Slowest relaxation of a stirred mixture of 3 species

N particles react by
A + B ⇌ B + C, k = 2 forward, 2 back
A + C ⇌ B + C, k = 2 forward, 3 back
at rates k·nn′/N, or k·n(n − 1)/N for like reactants. Bound the master equation's least nonzero decay rate Δ, over all compositions, as N → ∞.

All bounds are rounded outwards (lower ones down, upper ones up). The percentage width comes from the printed bounds.

Write dp/dt = −Hp/N. Detailed balance holds at A:B:C = 3:2:3, so H is similar to a sum of positive terms hᵢⱼ, one for each pair of particles. Two particles: H = [[2,0,−2], [0,2,−3], [−2,−2,5]] on AB,AC,BC; and H = 0 on any other pair. So a pair term has norm 7.

Upper bounds. The fractions obey a′ = −2ab − 2ac + 5bc, b′ = 2ac − 3bc, c′ = 2ab − 2bc. Near an equilibrium, linear observables are eigenfunctions up to an error of order 1/√N, so each nonzero eigenvalue x of the linearized dynamics is at least Δ. Among the species present, its matrix is minus the Jacobian. For absent species it is instead minus the rate matrix of one such particle in that background, which counts as lost when a reaction leaves two of them. For example, by composition A:B:C,
1:0:0 has [[0,0,0], [0,2,0], [0,0,2]], x(x − 2)² = 0, so Δ ≤ 2.
0:1:0 has [[2,0,−2], [0,0,0], [−2,0,5]], x(x − 1)(x − 6) = 0, so Δ ≤ 1.
0:0:1 has [[2,−3,0], [−2,5,0], [0,0,0]], x(x² − 7x + 4) = 0, so Δ ≤ (7 − √33)/2 ≤ 0.6278.
3:2:3 has [[10,−9,−4], [−6,9,0], [−4,0,4]]/8, x(8x² − 23x + 12) = 0, so Δ ≤ (23 − √145)/16 ≤ 0.6850.

Lower bounds. H² sums products of pair terms that coincide (≥ 0), share one particle (T) or are disjoint (R ≥ 0). If T + tR ≥ κH for n particles and some fixed t, averaging over the n-subsets of N particles gives T + tR(n − 3)/(N − 3) ≥ κH(N − 2)/(n − 2). For large N the left side is at most H², so Δ ≥ κ/(n − 2). For n = 3, κ is the least generalized eigenvalue away from the zero mode. On the class of connected states on which H acts:
AAB,AAC,ABB,ABC,ACC,BBC,BCC: H = [[4,0,0,−2,0,0,0], [0,4,0,−3,0,0,0], [0,0,4,0,0,−4,0], [−4,−4,0,9,0,−6,−4], [0,0,0,0,4,0,−6], [0,0,−4,−2,0,10,0], [0,0,0,−2,−4,0,10]], T = [[8,0,0,−12,0,12,8], [0,8,0,−18,0,18,12], [0,0,16,4,0,−28,0], [−24,−24,12,68,8,−72,−48], [0,0,0,6,20,0,−42], [8,8,−28,−24,0,58,8], [8,8,0,−24,−28,12,62]], (κ − 2)(κ⁵ − 16κ⁴ + 63κ³ + 46κ² − 358κ − 228) = 0, κ = −1.821
That proves nothing.

Lower bounds on Δ as n grows. Knabe's version uses only the n-particle gap ε and the pair term's norm, and the other columns are κ/(n − 2):
n | largest matrix | gap ε of H ≥ | Knabe (ε − 7)/(n − 2) | t = 0 | t = 1 | t = 100 | seconds
3 | 7 | 1.524 | none | fails (≈ −1.8) | fails (≈ −1.8) | fails (≈ −1.8) | 0.01
4 | 12 | 1.75 | none | fails (≈ −1.1) | fails (≈ −0.79) | fails (≈ −0.067) | 0.01
5 | 18 | 2.053 | none | fails (≈ −0.71) | fails (≈ −0.35) | 0.292 | 0.01
7 | 33 | 2.833 | none | fails (≈ −0.33) | 0.0304 | 0.526 | 0.01
10 | 63 | 4.397 | none | fails (≈ −0.076) | 0.238 | 0.610 | 0.02
15 | 133 | 7.729 | 0.0560 | 0.0284 | 0.412 | 0.6236 | 0.07
25 | 348 | 14.32 | 0.318 | 0.0874 | 0.526 | 0.6255 | 0.8

So 0.6255 ≤ Δ ≤ 0.6278, a width of 0.37% of the upper bound. A worst state (uncertified) at n = 25, t = 100 has mean composition 3:1:96%, against 0:0:100% for the best equilibrium above.